One proton and eight neutrons in the 0g9/2 shell with a delta force: bounds on the lowest I = 21/2, T = 7/2 level

One proton and eight neutrons occupy one j = 9/2 orbit, a finite basis of 20 states, as in the simplest model of ⁸⁹Nb on a ⁸⁰Zr core. In MeV,
H = −2 n₀ − 2.06 n₁ − 0.48 n₂ − 0.9 n₃ − 0.25 n₄ − 0.73 n₅ − 0.15 n₆ − 0.8 n₇ − 0.08 n₈ − 1.45 n₉,
where n_J counts the pairs of angular momentum J = 0, …, 9 (isospin 1 for even J, 0 for odd). The pair energies are those of an attractive contact force whose spin-triplet strength is 2 times its singlet strength, scaled and rounded. Bound E, the lowest of the two levels with total spin I = 21/2 and isospin T = 7/2.

Bounds are rounded outwards (lower ones down, upper ones up), and the certificate's collected terms down. Gaps and percentages come from the printed numbers.

⟨H⟩ depends only on the mean n_J ≥ 0, so minimizing it under any conditions that every state obeys bounds E from below. There are 9·8/2 = 36 pairs, so E ≥ 36·(−2.06) = −74.16. Written as a sum over pairs, T² fixes Y = n₀ + n₂ + n₄ + n₆ + n₈ at T(T + 1)/2 + 3·9·7/8 = 63/2. Likewise I² fixes X = 2 n₁ + 6 n₂ + 12 n₃ + 20 n₄ + 30 n₅ + 42 n₆ + 56 n₇ + 72 n₈ + 90 n₉ at I(I + 1) + 9·7·j(j + 1) = 483/4 + 6237/4 = 1680. These sum rules give −35.53, at n₀ = 331/24, n₈ = 425/24 and n₉ = 9/2.

The square of the rank-k multipole operator (k = 2, …, 9) can't be negative. Recoupled into pairs, it is G_k = 9 + 2 Σ R_k(J) n_J ≥ 0, with R_k(J) = −10(−1)^J{9/2 9/2 J; 9/2 9/2 k} (a 6j symbol). The isovector one (k ≥ 1) is G′_k = 27 + 2 (Σ_(J even) − 3 Σ_(J odd)) R_k(J) n_J ≥ 0. The SO(5) quasi-spin Casimir gives n₀ = [(9 − v)(17 − v)/4 + t(t + 1) − 63/4]/10 at seniority v and reduced isospin t. State counting allows (v, t) = (3, 3/2) and (3, 1/2), with n₀ = 9/10 and 3/5, so 3/5 ≤ n₀ ≤ 9/10.

Of these 19 inequalities the minimum violates ten. Each step imposes the violated one that raises the bound most. Only the closest runners-up are named, and bounds come from the unrounded minima.
1. Imposing n₀ ≤ 9/10 gives E ≥ −16.75, at n₀ = 9/10, n₁ = 9/2, n₂ ≈ 8.06 and n₈ ≈ 22.54. In its place, G₅ (which was −27) would give −20.74, G₃ (which was −33) would give −21.86 and G₇ (which was −19) would give −26.17.
2. G₃ = 9 − (6006 n₀ + 4550 n₁ + 2093 n₂ − 555 n₃ − 2429 n₄ − 2709 n₅ − 1120 n₆ + 1568 n₇ + 2940 n₈ − 1764 n₉)/3003 is −27.3 there. Imposing G₃ ≥ 0 gives E ≥ −14.93, at n₀ = 9/10, n₂ ≈ 8.07, n₆ ≈ 13.20, n₈ ≈ 9.34 and n₉ = 9/2. In its place, G₄ (which was −3.1) would give −16.46, G′₉ (which was −5.7) would give −16.62 and G′₄ (which was −6.6) would give −16.62.
3. G₉ = 9 − (92378 n₀ − 75582 n₁ + 50388 n₂ − 27132 n₃ + 11628 n₄ − 3876 n₅ + 969 n₆ − 171 n₇ + 19 n₈ − n₉)/46189 is −1.88 there. Imposing G₉ ≥ 0 gives E ≥ −14.86, at n₀ = 9/10, n₁ ≈ 0.464, n₂ ≈ 7.02, n₆ ≈ 14.13, n₈ ≈ 9.44 and n₉ ≈ 4.04. In its place, G′₁ (which was −6.6) would give −14.86.
4. G₆ = 9 + (858 n₀ + 130 n₁ − 416 n₂ − 160 n₃ + 328 n₄ + 104 n₅ − 365 n₆ + 247 n₇ − 75 n₈ + 9 n₉)/429 is −9.5 there. Imposing G₆ ≥ 0 gives E ≥ −14.85, at n₀ = 9/10, n₁ ≈ 0.464, n₂ ≈ 6.03, n₄ ≈ 4.81, n₆ ≈ 7.99, n₈ ≈ 11.78 and n₉ ≈ 4.04.
Now all 19 hold. For a certificate, subtract the conditions with rounded multipliers, collect terms, and give all 36 pairs the lowest coefficient:
H ≥ H − 1.3543 (9/10 − n₀) − 0.077366 G₃ − 0.036781 G₉ − 0.0010645 G₆ − 1.5953 (Y − 63/2) − 0.0057707 (X − 1680)
≥ 57.6909 − 2.0149 n₀ − 2.0149 n₁ − 2.0149 n₂ − 1.0048 n₃ − 2.0149 n₄ − 0.9763 n₅ − 2.0149 n₆ − 1.0836 n₇ − 2.0149 n₈ − 2.0149 n₉
≥ 57.6909 − 36·2.0149 ≥ −14.85.
Leaving out one group at a time, the linear program falls to −16.27 without seniority, to −16.16 without the odd-rank G_k and to −14.86 without the even-rank G_k, and can spare the G′_k.

Trial states in this sector bound E from above. One of greatest G₂, with n_J ≈ 0.88, 0.42, 3.21, 0.36, 6.04, 0.67, 8.63, 1.16, 12.74, 1.89, gives E ≤ −12.46. The best I = 21/2, T = 7/2 vector in 4 determinants (10 ms), with n_J ≈ 0.90, 0.50, 3.26, 0.20, 5.81, 0.63, 9.02, 1.28, 12.52, 1.89, gives E ≤ −12.59. The best vector's excess of 2.26 MeV over −14.85 comes from the certificate's terms (multiplier times value in the unrounded state), led by 0.9313·1.28 for n₇ (53%), 1.0386·0.628 for n₅ (29%), 1.0101·0.201 for n₃ (9%), 0.036781·2.98 for G₉ (5%) and 0.077366·1.03 for G₃ (4%).

For O of the form a†a†a† (T1) or a†a†a (T2), the three-body terms of O†O + OO† ≥ 0 cancel, which leaves 49 matrix conditions on the n_J, of size ≤ 10. Step 4 violates 20, above all T2 at rank 11/2 and isospin 1/2. That one implies −23 n₀ + 94 n₁ − 34 n₂ + 128 n₃ − 10 n₄ + 69 n₅ − n₆ + 27 n₇ + 22 n₈ − 59 n₉ ≥ 0, where step 4 has −217, and this cut alone gives −14.72. With all 49, a minimum (uncertified) has n_J ≈ 0.90, 0.65, 3.81, 0.13, 5.93, 0.37, 8.43, 0.77, 12.43, 2.58.
conditions | E ≥ | gap | time
sum rules | −35.53 | 1159% | <1 ms
linear program | −14.85 | 114% | 3 ms
+ T1 | −14.52 | 97% | 30 ms
+ T2 | −13.46 | 44% | 90 ms
Gaps to the upper bound are shares of the 1.98 MeV spread of the pair energies. So −13.46 ≤ E ≤ −12.59 MeV, with the lower bound from the T2 row, whose own certificate isn't printed.

Nearby spins have these numbers of levels, two lower bounds and upper bound.
I | levels | linear program | + T1, T2 | E ≤
11/2 | 4 | −15.34 | −14.01 | −12.47
13/2 | 4 | −15.26 | −13.93 | −12.59
15/2 | 3 | −15.18 | −13.83 | −12.44
17/2 | 3 | −15.08 | −13.73 | −12.52
19/2 | 2 | −14.56 | −13.12 | −12.08
21/2 | 2 | −14.85 | −13.46 | −12.59
23/2 | 1 | −14.30 | −12.85 | −11.68
25/2 | 1 | −14.15 | −12.69 | −11.32
A further trial vector, of unrestricted spin, puts the lowest T = 7/2 level at or below −13.84. Run on all 13 possible spins, listed or not, the linear program excludes none. Adding T1 and T2 leaves 3/2 ≤ I ≤ 13/2, the least bound among the rest being −13.83 at I = 15/2.